Quantum bond vibrations in a C₂₀H₁₄⁺ skeleton with two five-membered rings and two six-membered rings

In a Su–Schrieffer–Heeger model without Coulomb terms, 19 π electrons in all, each of spin ½, move on 20 carbon atoms, bonded along 1–2–3–4–5–6–7–8–9–10–11–12–13–8, 1–20–19–3, 4–9, 7–14–15–16–17–18–14. The one-electron matrix h has −t on each of the 23 bonds, and each t is the coordinate of its own untruncated oscillator, with the potential (t − 1)²/κ and the quantum ω. In units of an unstrained bond's hopping, κ = 0.6 and ω = 0.1. Enclose the ground energy E, counted from the free oscillators' zero-point energy.

Bounds are rounded outwards (lower ones down, upper ones up), and both terms of a bond's energy are rounded so as to lower it. The tables' gaps come from the printed numbers.

At t = 1, det(x + h) = (x − 1)(x + 1)(x − 2)(x + 2)(x² − x − 1)(x² + x − 1)²(x² − 2)(x³ − 2x² − 2x + 2)(x⁵ + x⁴ − 7x³ − 4x² + 10x − 2). The occupied Hückel levels are −2.481, −2.178, −2.000, −1.618, −1.414, −1.000, −0.888, −0.689, −0.618, −0.618, the last singly, which give −26.390. A Lewis structure that doubles 1–2, 3–4, 5–6, 7–14, 8–13, 9–10, 11–12, 15–16, 17–18, at t = 1.6, gives E ≤ −9·2.6 = −23.4.

At any geometry the electrons' energy is at least −tr|X| − μ, with X = h − μ, and tr|X| ≤ tr(A + XA⁻¹X)/2 for every matrix A > 0. That is quadratic in the t's, so H lies above a set of softened harmonic oscillators. For μ = 0 and a diagonal A, each atom adds −A/2. A bond gains −ct², with c the mean of 1/A on its two atoms, and its ground energy is −c/(1 − κc) + (ω/2)(√(1 − κc) − 1).
A = 2.1, as in McClelland's bound, gives E ≥ −20·1.05 − 23(0.6667 + 0.0078) = −36.5135. Better, take A = 2 on the 14 atoms with two bonds and 2.4 on the six atoms with three bonds:
ten bonds of type 2–2: c = 1/2, 1 − κc = 7/10, energy −0.7143 − 0.0082
eight bonds of type 2–3: c = 11/24, 1 − κc = 29/40, energy −0.6322 − 0.0075
five bonds of type 3–3: c = 5/12, 1 − κc = 3/4, energy −0.5556 − 0.0067
So E ≥ −(14·2 + 6·2.4)/2 − 10·0.7225 − 8·0.6397 − 5·0.5623 = −36.3541.

From above, relaxing the bonds to t = 1 + κp, with p the bond order, moves the levels to −3.28, −2.89, −2.71, −2.23, −1.88, −1.38, −1.21, −1.02, −1.02, −0.81, at an elastic cost of 4.888. From the unrounded levels, that determinant gives E ≤ −31.149, and mixing in states with one phonon and one electron–hole pair gives E ≤ −31.236 (80 ms). The tables give upper minus lower bound relative to the upper bound's gain over Hückel, here 4.846. The choice A = |X|, with μ at the Fermi level, makes the inequality exact at one geometry, but here μ lies on the half-filled level, so |X| is singular. The first two rows are worked above, and the last bound is a separate certificate with a full matrix A.
A | E ≥ | gap
a number | −36.5135 | 109%
by number of bonds | −36.3541 | 106%
optimized (30 ms) | −31.810 | 12%

The optimized A leaves frequencies of 0.25 to 0.85 times ω. Against the determinant it loses 0.661, 38% of that in the potential's minimum and 62% in zero-point energy, while the phonon admixture gains 0.087. Uncertified:
bonds | relaxed t | mean t in the lower bound
1–2, 15–16, 17–18, 19–20 | 1.51 | 1.43
1–20, 16–17 | 1.19 | 1.28
2–3, 3–19, 14–15, 14–18 | 1.24 | 1.26
3–4, 7–14 | 1.35 | 1.35
4–5, 6–7 | 1.30 | 1.29
4–9, 7–8 | 1.26 | 1.26
5–6 | 1.44 | 1.45
8–9 | 1.33 | 1.33
8–13, 9–10 | 1.36 | 1.36
10–11, 12–13 | 1.41 | 1.40
11–12 | 1.37 | 1.38

one change | range of relaxed t | E ≥, optimized A | E ≤ | gap
ω = 0.03 | as above | −31.508 | −31.178 | 6.9%
ω = 0.3 | as above | −32.531 | −31.364 | 23%
ω = 0.5 | as above | −33.154 | −31.466 | 33%
ω = 1 | as above | −34.517 | −31.661 | 54%
κ = 0.1 | 1.04 to 1.08 | −27.371 | −27.190 | 23%
κ = 0.2 | 1.09 to 1.16 | −28.273 | −27.989 | 18%
κ = 0.3 | 1.13 to 1.24 | −29.162 | −28.789 | 16%
κ = 1.2 | 1.32 to 2.06 | −37.133 | −36.212 | 9.4%
κ = 1.5 | 1.36 to 2.34 | −39.825 | −38.726 | 8.9%